A lower bound worked in full for FAlS, (4e, 4o)

The model geometry is linear, with these bond lengths in Å: Al–F 1.65; Al–S 2.00. H is the Coulomb Hamiltonian of 4 electrons in the 4 natural orbitals of a ¹A₁ CASSCF/cc-pVTZ solution, with 17 inner orbitals (11 a₁, 3 b₁, 3 b₂) kept full.

Orbitals (C2v labels; main atomic weights):
1 (b₁), 2 (b₂): π(Al–S); S 3p 82%, Al 3p 15%
3 (b₁), 4 (b₂): π*(Al–S); Al 3p 53%, S 3p 15%, non-valence 31%

With E_pq = Σ_σ a†_pσ a_qσ, and leaving out the constant energy of the nuclei and inner orbitals, H = Σ h_pq E_pq + ½ Σ (pq|rs)(E_pq E_rs − δ_qr E_ps). The integrals below, rounded to whole millihartrees (mEh), define this finite model, whose lower bounds say nothing about the continuum. Those not related to them by permutation symmetry are zero.
h₁₁ = −1494, h₂₂ = −1494, h₃₃ = −1030, h₄₄ = −1030, h₁₃ = −183, h₂₄ = 183
(11|11) = 411, (22|22) = 411, (33|33) = 356, (44|44) = 356, (11|22) = 370, (11|33) = 362, (11|44) = 333, (22|33) = 333, (22|44) = 362, (33|44) = 323
(12|12) = 21, (13|13) = 81, (14|14) = 10, (23|23) = 10, (24|24) = 81, (34|34) = 16
(11|13) = 68, (11|24) = −58, (12|14) = −5, (12|23) = 5, (12|34) = −15, (13|22) = 58, (13|24) = −62, (13|33) = 38, (13|44) = 35, (14|23) = −10, (14|34) = 2, (22|24) = −68, (23|34) = −2, (24|33) = −35, (24|44) = −38

Enclose its lowest singlet energy E by a trial state and a certificate short enough to check.

Energy bounds are rounded outwards (lower ones down, upper ones up), and floors on eigenvalues and the certificate's constant are rounded down. Gaps come from the printed energies.

The determinant Φ with occupations |2200⟩ has E₀ = 2h₁₁ + 2h₂₂ + (11|11) + (22|22) + 4(11|22) − 2(12|12) = −3716. These orthogonal functions have its spin:
E₃₁E₄₂Φ, with squared norm 4 and coupling to Φ 4(13|24) − 2(14|23) = −228
E₃₁²Φ/2, with coupling to Φ (13|13) = 81, lies −2h₁₁ + 2h₃₃ − (11|11) + (33|33) − 4(11|22) + 4(22|33) + 2(12|12) − 2(23|23) = 747 above it
E₄₂²Φ/2, with coupling to Φ (24|24) = 81
E₃₁²E₄₂²Φ/4, with coupling to Φ 0
On Φ and these, H − E₀ has the lower triangle [0; −228, 3538; 81, −218, 747; 81, −218, 0, 747; 0, −228, 81, 81, 1568]. The coefficients 1, 0.05, −0.09, −0.09, 0.02 give E ≤ −3716 − 27.5016/1.0266 ≤ −3742.78. Full CI, which is numerically exact, gives E ≤ −3743.966, so the correlation energy E₀ − E is 27.966 mEh.

On 4 electrons, H is a sum over pairs of K = (h + h′)/3 + v, where h and h′ act on the pair's two electrons and v is their repulsion. A singlet has on average 3 singlet and 3 triplet pairs. Each costs at least K's lowest eigenvalue for its spin (the D condition). The normalized pair 11 has 2×(−1494)/3 + 411 = −585.0, and 12 has (−1494 − 1494)/3 + 370 ± 21. Here are K's blocks, as rounded lower triangles, each with a floor on its eigenvalues that was proved by exact elimination.
Singlet 11, 13, 22, 24, 33, 44: [−585.0; 9.9, −398.3; 21.0, 7.1, −585.0; −7.1, −25.0, −9.9, −398.3; 81.0, −32.5, 10.0, −2.8, −330.7; 10.0, 2.8, 81.0, 32.5, 16.0, −330.7] ≥ −624.9
Singlet 12, 14, 23, 34: [−605.0; −2.0, −498.3; 2.0, −77.0, −498.3; −72.0, −24.0, 24.0, −347.7] ≥ −624.5
Triplet 12, 14, 23, 34: [−647.0; 8.0, −518.3; 8.0, 47.0, −518.3; −52.0, −28.0, −28.0, −379.7] ≥ −656.9
Triplet 13, 24: [−560.3; −5.0, −560.3] ≥ −565.4
So E ≥ −3×624.9 − 3×656.9 = −3845.4, a gap of 363% of the correlation energy.

Holes give the Q condition. The full shell has the Fock elements F₁₁ = −1494 + 411 + 2×370 − 21 + 2×362 − 81 + 2×333 − 10 = 935, F₂₂ = −1494 + 411 + 2×370 − 21 + 2×333 − 10 + 2×362 − 81 = 935, F₃₃ = −1030 + 356 + 2×362 − 81 + 2×333 − 10 + 2×323 − 16 = 1255, F₄₄ = −1030 + 356 + 2×333 − 10 + 2×362 − 81 + 2×323 − 16 = 1255, F₁₃ = 102 and F₂₄ = −102, and the energy tr(h + F) = −668. Its 4 holes have −F for h and the same repulsion, and form 3 singlet and 3 triplet pairs.
Singlet 11, 13, 22, 24, 33, 44: [−212.3; 48.1, −287.0; 21.0, 7.1, −212.3; −7.1, −25.0, −48.1, −287.0; 81.0, 5.7, 10.0, −2.8, −480.7; 10.0, 2.8, 81.0, −5.7, 16.0, −480.7] ≥ −514.9
Singlet 12, 14, 23, 34: [−232.3; −29.0, −387.0; 29.0, −77.0, −387.0; −72.0, 3.0, −3.0, −497.7] ≥ −516.2
Triplet 12, 14, 23, 34: [−274.3; −19.0, −407.0; −19.0, 47.0, −407.0; −52.0, −1.0, −1.0, −529.7] ≥ −540.2
Triplet 13, 24: [−449.0; −5.0, −449.0] ≥ −454.0
So E ≥ −668 − 3×516.2 − 3×540.2 = −3837.2, a gap of 333%.

Subtracting squares first does better. Let γ_pq = ⟨E_pq⟩ and Γ_pq,rs = Σ_στ ⟨a†_pσ a†_qτ a_sτ a_rσ⟩ = Γ_qp,sr = Γ_rs,pq in a real state, so that ⟨H⟩ = Σ h_pq γ_pq + ½ Σ (pr|qs) Γ_pq,rs. ‖B‖² is ⟨B†B⟩ summed over any spin components, and P†_pq = a†_p↑a†_q↓ + a†_q↑a†_p↓ (one term if p = q).
s₁ = ‖E₂₄ − 0.56E₁₃ − 0.17E₃₁ + 0.16E₄₂‖² = 0.0289γ₁₁ + 0.0256γ₂₂ + 0.3136γ₃₃ + γ₄₄ + 0.3425Γ₁₃,₃₁ + 1.0256Γ₂₄,₄₂ + 0.1904Γ₁₁,₃₃ − 0.5192Γ₁₂,₃₄ − 1.1744Γ₁₄,₃₂ + 0.32Γ₂₂,₄₄
s₂ = ‖P†₂₂ + 0.27P†₁₁ + 0.11P†₄₄ + 0.07P†₃₃‖² = 1.0899 − 0.0729γ₁₁ − γ₂₂ − 0.0049γ₃₃ − 0.0121γ₄₄ + 0.03645Γ₁₁,₁₁ + 0.5Γ₂₂,₂₂ + 0.00245Γ₃₃,₃₃ + 0.00605Γ₄₄,₄₄ + 0.27Γ₁₁,₂₂ + 0.0189Γ₁₁,₃₃ + 0.0297Γ₁₁,₄₄ + 0.07Γ₂₂,₃₃ + 0.11Γ₂₂,₄₄ + 0.0077Γ₃₃,₄₄
s₃ = ‖P†₁₂ − 0.1P†₃₄ − 0.08P†₁₄‖² = 2.0328 − 1.0064γ₁₁ − γ₂₂ − 0.01γ₃₃ − 0.0164γ₄₄ − 0.016γ₁₃ + 0.16γ₂₄ + Γ₁₂,₁₂ + Γ₁₂,₂₁ + 0.0064Γ₁₄,₁₄ + 0.0064Γ₁₄,₄₁ + 0.01Γ₃₄,₃₄ + 0.01Γ₃₄,₄₃ − 0.16Γ₁₂,₁₄ − 0.2Γ₁₂,₃₄ − 0.16Γ₁₂,₄₁ − 0.2Γ₁₂,₄₃ + 0.016Γ₁₄,₃₄ + 0.016Γ₁₄,₄₃
s₄ = ‖P†₁₁ − 0.23P†₂₄ + 0.11P†₃₃ + 0.09P†₁₃‖² = 1.1341 − 1.0081γ₁₁ − 0.0529γ₂₂ − 0.0202γ₃₃ − 0.0529γ₄₄ − 0.1998γ₁₃ + 0.5Γ₁₁,₁₁ + 0.0081Γ₁₃,₁₃ + 0.0081Γ₁₃,₃₁ + 0.0529Γ₂₄,₂₄ + 0.0529Γ₂₄,₄₂ + 0.00605Γ₃₃,₃₃ + 0.18Γ₁₁,₁₃ − 0.46Γ₁₁,₂₄ + 0.11Γ₁₁,₃₃ − 0.0414Γ₁₃,₂₄ + 0.0198Γ₁₃,₃₃ − 0.0414Γ₁₃,₄₂ − 0.0506Γ₂₄,₃₃
s₅ = ‖P†₂₂ − 0.26P†₂₄ + 0.08P†₄₄‖² = 1.1416 − 1.0676γ₂₂ − 0.074γ₄₄ + 0.5616γ₂₄ + 0.5Γ₂₂,₂₂ + 0.0676Γ₂₄,₂₄ + 0.0676Γ₂₄,₄₂ + 0.0032Γ₄₄,₄₄ − 0.52Γ₂₂,₂₄ + 0.08Γ₂₂,₄₄ − 0.0416Γ₂₄,₄₄
s₆ = ‖E₁₄ − 0.48E₄₃ + 0.29E₂₁ − 0.15E₂₃‖² = 0.0841γ₁₁ + 0.2529γ₃₃ + γ₄₄ − 0.087γ₁₃ + 0.0841Γ₁₂,₂₁ + Γ₁₄,₄₁ + 0.0225Γ₂₃,₃₂ + 0.2304Γ₃₄,₄₃ + 0.58Γ₁₁,₂₄ − 0.087Γ₁₂,₂₃ − 0.3Γ₁₃,₄₂ − 0.96Γ₁₃,₄₄ − 0.2784Γ₁₄,₂₃ + 0.144Γ₂₃,₃₄
s₇ = ‖E₁₃ − 0.28E₄₄ + 0.11E₃₁ − 0.11E₄₂‖² = 0.0121γ₁₁ + 0.0121γ₂₂ + γ₃₃ + 0.0784γ₄₄ + 0.0616γ₂₄ + 1.0121Γ₁₃,₃₁ + 0.0121Γ₂₄,₄₂ + 0.0784Γ₄₄,₄₄ + 0.22Γ₁₁,₃₃ − 0.22Γ₁₂,₃₄ − 0.0242Γ₁₄,₃₂ − 0.6216Γ₁₄,₃₄ + 0.0616Γ₂₄,₄₄
s₈ = ‖E₂₃ − 0.48E₄₃ + 0.19E₂₁ − 0.14E₁₄‖² = 0.0361γ₁₁ + 1.2304γ₃₃ + 0.0196γ₄₄ + 0.38γ₁₃ + 0.0361Γ₁₂,₂₁ + 0.0196Γ₁₄,₄₁ + Γ₂₃,₃₂ + 0.2304Γ₃₄,₄₃ − 0.0532Γ₁₁,₂₄ + 0.38Γ₁₂,₂₃ − 0.28Γ₁₃,₄₂ + 0.1344Γ₁₃,₄₄ − 0.1824Γ₁₄,₂₃ − 0.96Γ₂₃,₃₄
s₉ = ‖P†₁₁ − 0.28P†₂₂ + 0.1P†₃₃ + 0.01P†₄₄‖² = 1.0885 − γ₁₁ − 0.0784γ₂₂ − 0.01γ₃₃ − 0.0001γ₄₄ + 0.5Γ₁₁,₁₁ + 0.0392Γ₂₂,₂₂ + 0.005Γ₃₃,₃₃ + 0.00005Γ₄₄,₄₄ − 0.28Γ₁₁,₂₂ + 0.1Γ₁₁,₃₃ + 0.01Γ₁₁,₄₄ − 0.028Γ₂₂,₃₃ − 0.0028Γ₂₂,₄₄ + 0.001Γ₃₃,₄₄

In ⟨H⟩ − 162.3s₁ − 105s₂ − 62.9s₃ − 98s₄ − 60.1s₅ − 64s₆ − 88s₇ − 48s₈ − 30s₉, these coefficients change:
constant: −1.0899×105 − 2.0328×62.9 − 1.1341×98 − 1.1416×60.1 − 1.0885×30 ≥ −454.71
γ₁₁: −1494 − 0.0289×162.3 + 0.0729×105 + 1.0064×62.9 + 1.0081×98 − 0.0841×64 − 0.0121×88 − 0.0361×48 + 30 ≈ −1307.12
γ₂₂: −1494 − 0.0256×162.3 + 105 + 62.9 + 0.0529×98 + 1.0676×60.1 − 0.0121×88 + 0.0784×30 ≈ −1259.62
γ₃₃: −1030 − 0.3136×162.3 + 0.0049×105 + 0.01×62.9 + 0.0202×98 − 0.2529×64 − 88 − 1.2304×48 + 0.01×30 ≈ −1240.72
γ₄₄: −1030 − 162.3 + 0.0121×105 + 0.0164×62.9 + 0.0529×98 + 0.074×60.1 − 64 − 0.0784×88 − 0.0196×48 + 0.0001×30 ≈ −1252.2
γ₁₃: −366 + 0.016×62.9 + 0.1998×98 + 0.087×64 − 0.38×48 ≈ −358.09
γ₂₄: 366 − 0.16×62.9 − 0.5616×60.1 − 0.0616×88 ≈ 316.76
Γ₁₁,₁₁: 205.5 − 0.03645×105 − 0.5×98 − 0.5×30 ≈ 137.67
Γ₁₂,₁₂: 370 − 62.9 = 307.1
Γ₁₂,₂₁: 21 − 62.9 − 0.0841×64 − 0.0361×48 ≈ −49.02
Γ₁₃,₁₃: 362 − 0.0081×98 ≈ 361.21
Γ₁₃,₃₁: 81 − 0.3425×162.3 − 0.0081×98 − 1.0121×88 ≈ −64.45
Γ₁₄,₁₄: 333 − 0.0064×62.9 ≈ 332.6
Γ₁₄,₄₁: 10 − 0.0064×62.9 − 64 − 0.0196×48 ≈ −55.34
Γ₂₂,₂₂: 205.5 − 0.5×105 − 0.5×60.1 − 0.0392×30 ≈ 121.77
Γ₂₃,₃₂: 10 − 0.0225×64 − 48 = −39.44
Γ₂₄,₂₄: 362 − 0.0529×98 − 0.0676×60.1 ≈ 352.75
Γ₂₄,₄₂: 81 − 1.0256×162.3 − 0.0529×98 − 0.0676×60.1 − 0.0121×88 ≈ −95.77
Γ₃₃,₃₃: 178 − 0.00245×105 − 0.00605×98 − 0.005×30 ≈ 177
Γ₃₄,₃₄: 323 − 0.01×62.9 ≈ 322.37
Γ₃₄,₄₃: 16 − 0.01×62.9 − 0.2304×64 − 0.2304×48 ≈ −10.43
Γ₄₄,₄₄: 178 − 0.00605×105 − 0.0032×60.1 − 0.0784×88 − 0.00005×30 ≈ 170.27
Γ₁₁,₁₃: 136 − 0.18×98 = 118.36
Γ₁₁,₂₂: 21 − 0.27×105 + 0.28×30 = 1.05
Γ₁₁,₂₄: −10 + 0.46×98 − 0.58×64 + 0.0532×48 ≈ 0.51
Γ₁₁,₃₃: 81 − 0.1904×162.3 − 0.0189×105 − 0.11×98 − 0.22×88 − 0.1×30 ≈ 14.97
Γ₁₁,₄₄: 10 − 0.0297×105 − 0.01×30 ≈ 6.58
Γ₁₂,₁₄: −116 + 0.16×62.9 ≈ −105.94
Γ₁₂,₂₃: 10 + 0.087×64 − 0.38×48 ≈ −2.67
Γ₁₂,₃₄: −124 + 0.5192×162.3 + 0.2×62.9 + 0.22×88 ≈ −7.79
Γ₁₂,₄₁: −10 + 0.16×62.9 ≈ 0.06
Γ₁₂,₄₃: −20 + 0.2×62.9 = −7.42
Γ₁₃,₂₄: −30 + 0.0414×98 ≈ −25.94
Γ₁₃,₃₃: 76 − 0.0198×98 ≈ 74.06
Γ₁₃,₄₂: −20 + 0.0414×98 + 0.3×64 + 0.28×48 ≈ 16.7
Γ₁₃,₄₄: 4 + 0.96×64 − 0.1344×48 ≈ 58.99
Γ₁₄,₂₃: −30 + 0.2784×64 + 0.1824×48 ≈ −3.43
Γ₁₄,₃₂: −124 + 1.1744×162.3 + 0.0242×88 ≈ 68.73
Γ₁₄,₃₄: 70 − 0.016×62.9 + 0.6216×88 ≈ 123.69
Γ₁₄,₄₃: 4 − 0.016×62.9 ≈ 2.99
Γ₂₂,₂₄: −136 + 0.52×60.1 ≈ −104.75
Γ₂₂,₃₃: 10 − 0.07×105 + 0.028×30 = 3.49
Γ₂₂,₄₄: 81 − 0.32×162.3 − 0.11×105 − 0.08×60.1 + 0.0028×30 = 12.79
Γ₂₃,₃₄: −4 − 0.144×64 + 0.96×48 ≈ 32.86
Γ₂₄,₃₃: −4 + 0.0506×98 ≈ 0.96
Γ₂₄,₄₄: −76 + 0.0416×60.1 − 0.0616×88 ≈ −78.92
Γ₃₃,₄₄: 16 − 0.0077×105 − 0.001×30 ≈ 15.16
Sharing each, unrounded, among its equal moments gives new integrals, and a new K.
Singlet 11, 13, 22, 24, 33, 44: [−596.07; −0.71, −552.52; 1.05, 7.07, −596.20; 0.36, −4.62, 0.59, −580.29; 14.97, −32.03, 3.49, 0.68, −473.15; 6.58, 41.71, 12.79, 18.86, 15.16, −494.26] ≥ −598.24
Singlet 12, 14, 23, 34: [−597.50; −0.14, −575.85; −3.02, 32.65, −539.89; −7.61, 3.66, 34.23, −519.04] ≥ −598.24
Triplet 12, 14, 23, 34: [−499.46; −0.21, −465.17; 0.34, −36.08, −461.01; −0.19, 0.67, −1.36, −498.17] ≥ −499.50
Triplet 13, 24: [−423.63; −21.32, −388.76] ≥ −433.74
So E ≥ −454.71 − 3×598.24 − 3×499.50 = −3747.93, a gap of 14%, and with the short trial state −3747.93 ≤ E ≤ −3742.78.

What each square buys, with the weights optimized afresh each time:
square | E ≥ with those up to it | E ≥ with all but it
s₁ | −3806.9 | −3808.8
s₂ | −3800.4 | −3787.1
s₃ | −3785.8 | −3790.8
s₄ | −3771.2 | −3772.9
s₅ | −3763.8 | −3762.2
s₆ | −3757.6 | −3760.6
s₇ | −3756.1 | −3755.7
s₈ | −3752.9 | −3755.9
s₉ | −3747.8 | −3752.9

A semidefinite program over all squares of aa, a†a† and a†a (DQG) certifies −3744.476 (a gap of 1.8%, in 0.04 s). Adding T1 and T2′, the sums of two squares of cubic operators whose three-electron terms cancel, gives −3744.076 (a gap of 0.39%, in 0.08 s).